Relaxation rate of a birth–death process with saturating self-activation

A count n = 0, 1, 2, … rises by one at rate b(n) = 8 + 4n/(n + 1) (inflow + saturating self-activation) and falls by one at rate d(n) = 0.1n(n + 1) (recombination with an excess partner). Bound the generator's gap Δ, with no cut-off on n.

Bounds are rounded outwards (lower ones down, upper ones up), and the constant B in Hardy's inequality is rounded up. Percentages come from the printed bounds.

For any observable f, the differences f(n+1) − f(n) decay under a tridiagonal matrix whose row n is −d(n), a(n) = b(n) + d(n+1), −b(n+1). Constants drop out, so its lowest level is Δ. A positive trial vector with successive ratios v(n) gives Chen's Barta-type bound Δ ≥ inf κ(n), κ = a(n) − d(n)/v(n−1) − b(n+1)v(n).
With v = 1, κ = (n³ + 4n² + 5n − 18)/[5(n + 1)(n + 2)], and runs −1.8, −4/15, 4/15, 0.6, 13/15, 1.10, …. Its least value is at n = 0, and gives no bound.

From π(n+1)/π(n) = b(n)/d(n+1), the equilibrium π runs 1.2×10⁻⁷, 4.7×10⁻⁶, 0.000078, 0.00070, 0.0038, 0.014, 0.039, 0.079, 0.126, 0.161, 0.170, 0.150, 0.112, 0.072, 0.040, 0.020, 0.0085, 0.0033, …, with median 10. Hardy's inequality gives Δ ≥ 1/(4B), where B is the largest product of a tail's probability and the resistance Σ1/(πb) between it and the median. From the unrounded π, the largest on each side are 0.2616 × 1.224 for n ≤ 8 and 0.2573 × 1.077 for n ≥ 12. So Δ ≥ 1/(4 × 0.321) ≥ 0.778.

To force κ ≥ x, take p(n) = b(n+1)v(n) from the pivots p(n) = a(n) − x − b(n)d(n)/p(n−1):
n | b | d | a | p at x = 2.06, rounded down | at 2.07, up
0 | 8 | 0 | 8.2 | 6.14 | 6.13
1 | 10 | 0.2 | 10.6 | 8.2142 | 8.2038
2 | 32/3 | 0.6 | 178/15 | 9.0275 | 9.0166
3 | 11 | 1.2 | 13 | 9.4778 | 9.4661
4 | 11.2 | 2 | 14.2 | 9.7765 | 9.7637
5 | 34/3 | 3 | 233/15 | 9.9956 | 9.9811
6 | 80/7 | 4.2 | 596/35 | 10.166 | 10.15
7 | 11.5 | 5.6 | 18.7 | 10.305 | 10.286
8 | 104/9 | 7.2 | 185/9 | 10.421 | 10.397
9 | 11.6 | 9 | 22.6 | 10.521 | 10.489
10 | 128/11 | 11 | 1366/55 | 10.61 | 10.564
11 | 35/3 | 13.2 | 409/15 | 10.692 | 10.619
12 | 152/13 | 15.6 | 1943/65 | 10.772 | 10.646
13 | 82/7 | 18.2 | 229/7 | 10.862 | 10.618
14 | 176/15 | 21 | 536/15 | 10.988 | 10.458
15 | 11.75 | 24 | 38.95 | 11.225 | 9.915
16 | 200/17 | 27.2 | 3601/85 | 11.796 | 8.0204
17 | 106/9 | 30.6 | 2069/45 | – | −1.0276
As p(16) ≥ b(17), continue with v = 1. Then κ(17 + j) − 2.06 ≥ (10j³ + 447j² + 6269j + 26134)/[50(j + 18)(j + 19)] ≥ 0, so Δ ≥ 2.06. The pivot −1.0276 shows that a finite block has a level at or below 2.07, so Δ ≤ 2.07.

The same two tests, with x optimized:
pivots kept | tail v | Δ ≥ | Δ ≤ | width over the best upper bound | seconds
3 | 1 | 0.233 | 7.21 | 338% | 0.08
7 | 1 | 1.22 | 5.01 | 184% | 0.09
10 | 1 | 1.70 | 3.32 | 79% | 0.09
13 | 1 | 1.983 | 2.41 | 21% | 0.07
16 | 1 | 2.0561 | 2.107 | 2.5% | 0.07
20 | 1 | 2.06282 | 2.06346 | 0.031% | 0.06
23 | 1 | 2.06287 | 2.06289 | <0.001% | 0.1

So 2.06287 ≤ Δ ≤ 2.06289, a width of under 0.001% of the upper bound. Hardy reaches 38% of that bound. The test function n has ⟨b⟩/Var n ≈ 11.6/5.48, about 1.03 times that bound (uncertified).